A particle in an octomino

· · · A B C
D E F G · ·
H · · · · ·

A to H are unit squares. Bound the lowest eigenvalue λ of the continuum −∇² in the lettered region, with ψ = 0 on its walls. Is the five-point finite-difference eigenvalue a bound here?

Bounds are rounded outwards (lower ones down, upper ones up). Gaps and percentages come from the printed bounds.

Enlarging the region lowers λ, so the enclosing 6×3 box gives λ ≥ π²(1/36 + 1/9) ≥ 1.370. Rounding it into a disc of the same area 8 also lowers it (Faber–Krahn), so λ ≥ 2.4048²π/8 ≥ 2.271. Along a wall-to-wall chord of length ℓ, the kinetic energy is at least π²/ℓ² per unit probability. Summed over the axis-parallel chords through a point, 1/ℓ² is 1/16 + 1/4 = 5/16 in D and G; 1/9 + 1/4 = 13/36 in A; 1/16 + 1 = 17/16 in E and F; 1/9 + 1 = 10/9 in B and C; 1/4 + 1 = 5/4 in H. So λ ≥ 5π²/16 ≥ 3.084.

The inscribed 4×1 rectangle DEFG gives λ ≤ 17π²/16 ≤ 10.49. A better trial state mixes the normalized ground states of four rectangles, each extended by zero: u₁ on DEFG (4×1, level 10.49), u₂ on ABC (3×1, level 10.97), u₃ on AG (1×2, level 12.34) and u₄ on DH (1×2, level 12.34). Where they overlap, (∫uᵢuⱼ, ∫∇uᵢ·∇uⱼ) is (0.144, 0.445) for u₁u₃ and u₁u₄; (0.214, 0.767) for u₂u₃. These are rounded to the safe side, and ψ = 10u₁ + 6u₂ + 6u₃ + 3u₄ has ∫ψ² ≥ 222.328 and ∫|∇ψ|² ≤ 2134.544, so λ ≤ 9.601.

Hersch's method gives each shared edge its own number p, and adds p∫ψ² over that edge to the energy on one side and −p∫ψ² on the other, which changes nothing in total. Each square then separates into intervals with these Robin coefficients at their ends (∞ at walls), and λ is at least the lowest square's level. The table gives each interval's two coefficients and its ground state, with rounded constants and coordinates measured within the square, and adds up the exact levels, each rounded down.

square | x ends: ground state | y ends: ground state | level ≥
A | (∞, 1.6): sin(2.20x) | (0, ∞): cos(πy/2) | 4.83 + 2.46 = 7.29
B | (−1.6, 1.7): sinh(1.60(1−x) + 1.7) | (∞, ∞): sin(πy) | −2.55 + 9.86 = 7.31
C | (−1.7, ∞): sinh(1.55(1−x)) | (∞, ∞): sin(πy) | −2.42 + 9.86 = 7.44
D | (∞, 0): sin(πx/2) | (1.7, ∞): sin(2.22(1−y)) | 2.46 + 4.94 = 7.40
E | (0, −1.4): cosh(1.54x) | (∞, ∞): sin(πy) | −2.36 + 9.86 = 7.50
F | (1.4, −1.6): cosh(1.61x + 1.3) | (∞, ∞): sin(πy) | −2.59 + 9.86 = 7.27
G | (1.6, ∞): sin(2.20(1−x)) | (∞, 0): sin(πy/2) | 4.83 + 2.46 = 7.29
H | (∞, ∞): sin(πx) | (∞, −1.7): sinh(1.55y) | 9.86 − 2.42 = 7.44

Hence λ ≥ 7.27, set by F. Subdividing tightens this. Each row below uses the optimal p on its grid for the lower bound, and Rayleigh–Ritz with piecewise biquadratic functions for the upper one. Graded parts grow as 1:3:5:… from both ends.

parts per side | numbers p | functions | lower | upper | gap/upper | time
1 | 7 | 15 | 7.30 | 8.78 | 17% | 8 ms
2 equal | 46 | 93 | 7.82 | 8.64 | 9.5% | 10 ms
4 equal | 220 | 441 | 8.18 | 8.56 | 4.4% | 30 ms
8 equal | 952 | 1905 | 8.37 | 8.54 | 2.0% | 90 ms
8 graded | 952 | 1905 | 8.435 | 8.519 | 0.99% | 90 ms
16 graded | 3952 | 7905 | 8.492 | 8.516 | 0.28% | 0.4 s

The certificate's 7.27 closes 77% of the gap between the chords' 3.084 and the upper bound 8.516.

On a box, the five-point Laplacian always underestimates λ. On this region it gives, in floating point:

spacing | inner points | eigenvalue | verdict
1/2 | 15 | 8.154 | too low
1/3 | 46 | 8.576 | too high
1/4 | 93 | 8.641 | too high
1/6 | 235 | 8.637 | too high
1/8 | 441 | 8.615 | too high
1/12 | 1045 | 8.583 | too high
1/16 | 1905 | 8.565 | too high
1/24 | 4393 | 8.547 | too high

It errs on both sides, so it is no bound of either kind.